Width of the third band of the optical superlattice −3 cos 4x − 3 cos 10x

An atom on the infinite line has H = −d²/dx² + V with V = −3 cos 4x − 3 cos 10x, of period π, in recoil units. Bound the width of band 3, counting the lowest as 1.

Bounds are rounded outwards (lower ones down, upper ones up). Percentages, and bounds on the width for this V, come from the printed numbers.

V is even, so by Floquet theory gap n lies between the levels aₙ and bₙ that grow out of cos nx and sin nx. Band 3 runs from max(a₂, b₂) to min(a₃, b₃), and bounding all four as below shows that these are b₂ and a₃. Adding the amplitudes gives V ≥ v = −6.

b₂ is the lowest level among sin 2x, sin 4x, sin 6x, …, where
V sin 2x = 1.5 sin 2x − 1.5 sin 6x + 1.5 sin 8x − 1.5 sin 12x
V sin 4x = 1.5 sin 6x − 1.5 sin 8x − 1.5 sin 14x
V sin 6x = −1.5 sin 2x + 1.5 sin 4x − 1.5 sin 10x − 1.5 sin 16x
Twice the mean of f(H − E)g, for f and g up to sin 6x, is the matrix

  [5.5 − E, 0, −1.5]
  [0, 16 − E, 1.5]
  [−1.5, 1.5, 36 − E]

At E = 5.43 its pivots in Gaussian elimination (exact in sign) are 0.0700, 10.6 and −1.79. As one is negative, min–max gives b₂ < 5.43. On the omitted waves H − E ≥ q² + v − E, where q ≥ 8 is the wave number. So the Schur complement is at least the matrix minus Σ uuᵀ/(q² + v − E), with u each wave's column of couplings. For the lower bound take E = 5.36:

omitted | u | denominator
sin 8x | (1.5, −1.5, 0) | 64 − 6 − 5.36 = 52.64
sin 10x | (0, 0, −1.5) | 100 − 6 − 5.36 = 88.64
sin 12x | (−1.5, 0, 0) | 144 − 6 − 5.36 = 132.64
sin 14x | (0, −1.5, 0) | 196 − 6 − 5.36 = 184.64
sin 16x | (0, 0, −1.5) | 256 − 6 − 5.36 = 244.64

The entries that change are
(1, 1): 0.14 − 2.25/52.64 − 2.25/132.64 ≈ 0.08029
(1, 2): 0 + 2.25/52.64 ≈ 0.04274
(2, 2): 10.64 − 2.25/52.64 − 2.25/184.64 ≈ 10.58507
(3, 3): 30.64 − 2.25/88.64 − 2.25/244.64 ≈ 30.60542

The pivots become 0.0803, 10.6 and 2.08. As none is negative, b₂ ≥ 5.36.

a₃ is the second level among cos x, cos 3x, cos 5x, …, where
V cos x = −1.5 cos 3x − 1.5 cos 5x − 1.5 cos 9x − 1.5 cos 11x
V cos 3x = −1.5 cos x − 3 cos 7x − 1.5 cos 13x
V cos 5x = −1.5 cos x − 1.5 cos 5x − 1.5 cos 9x − 1.5 cos 15x
Up to cos 5x the matrix is

  [1 − E, −1.5, −1.5]
  [−1.5, 9 − E, 0]
  [−1.5, 0, 23.5 − E]

At E = 9.27 its pivots are −8.27, 0.00207 and −21.3. As two are negative, a₃ < 9.27. For the lower bound take E = 8.99:

omitted | u | denominator
cos 7x | (0, −3, 0) | 49 − 6 − 8.99 = 34.01
cos 9x | (−1.5, 0, −1.5) | 81 − 6 − 8.99 = 66.01
cos 11x | (−1.5, 0, 0) | 121 − 6 − 8.99 = 106.01
cos 13x | (0, −1.5, 0) | 169 − 6 − 8.99 = 154.01
cos 15x | (0, 0, −1.5) | 225 − 6 − 8.99 = 210.01

The entries that change are
(1, 1): −7.99 − 2.25/66.01 − 2.25/106.01 ≈ −8.04531
(1, 3): −1.5 − 2.25/66.01 ≈ −1.53409
(2, 2): 0.01 − 9/34.01 − 2.25/154.01 ≈ −0.26924
(3, 3): 14.51 − 2.25/66.01 − 2.25/210.01 ≈ 14.46520

The pivots become −8.05, 0.0104 and 6.91. As only one is negative, a₃ ≥ 8.99.

So 3.56 ≤ a₃ − b₂ ≤ 3.91. With other numbers of waves in each sector:

waves | b₂ | a₃ | uncertainty/width | time
2 | [5.34, 5.51] | [8.99, 9.28] | 13% | 2 ms
3 | [5.365, 5.426] | [8.99, 9.27] | 9.3% | 2 ms
4 | [5.370, 5.387] | [9.033, 9.049] | 0.90% | 3 ms
5 | [5.370, 5.387] | [9.033, 9.048] | 0.87% | 3 ms
6 | [5.371468, 5.371508] | [9.033, 9.048] | 0.41% | 3 ms
7 | [5.371468, 5.371507] | [9.034029, 9.034091] | 0.0028% | 2 ms
8 | [5.3714691, 5.3714745] | [9.034029, 9.034086] | 0.0017% | 2 ms
9 | [5.37146929, 5.37146983] | [9.03403045, 9.03403094] | 2.8×10⁻⁵% | 2 ms

The width therefore lies in [3.66256062, 3.66256165], about 73% of the free value 9 − 4. Against a₃ ≈ 9.0340, the upper bound from three waves, 9.2671, is 0.2331 too high and the lower one, 8.9946, is 0.0394 too low. Using the smallest denominator throughout would leave it 0.0915 too low. Aronszajn's projection of V − v on the same waves leaves it 0.0269 too low.

A band's Wannier function is centred on x = 0 if its two edges have the same parity, and on π/2 otherwise (Kohn, Zak). Certified with up to 24 waves, and rounded outwards:

band | bottom | top | centre
1 | a₀ ≥ −0.323 | a₁ ≤ 0.578 | 0
2 | b₁ ≥ 0.601 | a₂ ≤ 2.380 | π/2
3 | b₂ ≥ 5.371 | a₃ ≤ 9.035 | π/2
4 | b₃ ≥ 9.252 | b₄ ≤ 15.832 | 0
5 | a₄ ≥ 16.108 | a₅ ≤ 23.556 | 0

Changing one amplitude:

amplitude of cos 10x | width of band 3
3 | [3.66, 3.67]
0 | [3.78, 3.79]
−1.5 | [3.72, 3.73]
−3 | [3.66, 3.67]
−6 | [3.51, 3.52]
−9 | [3.34, 3.35]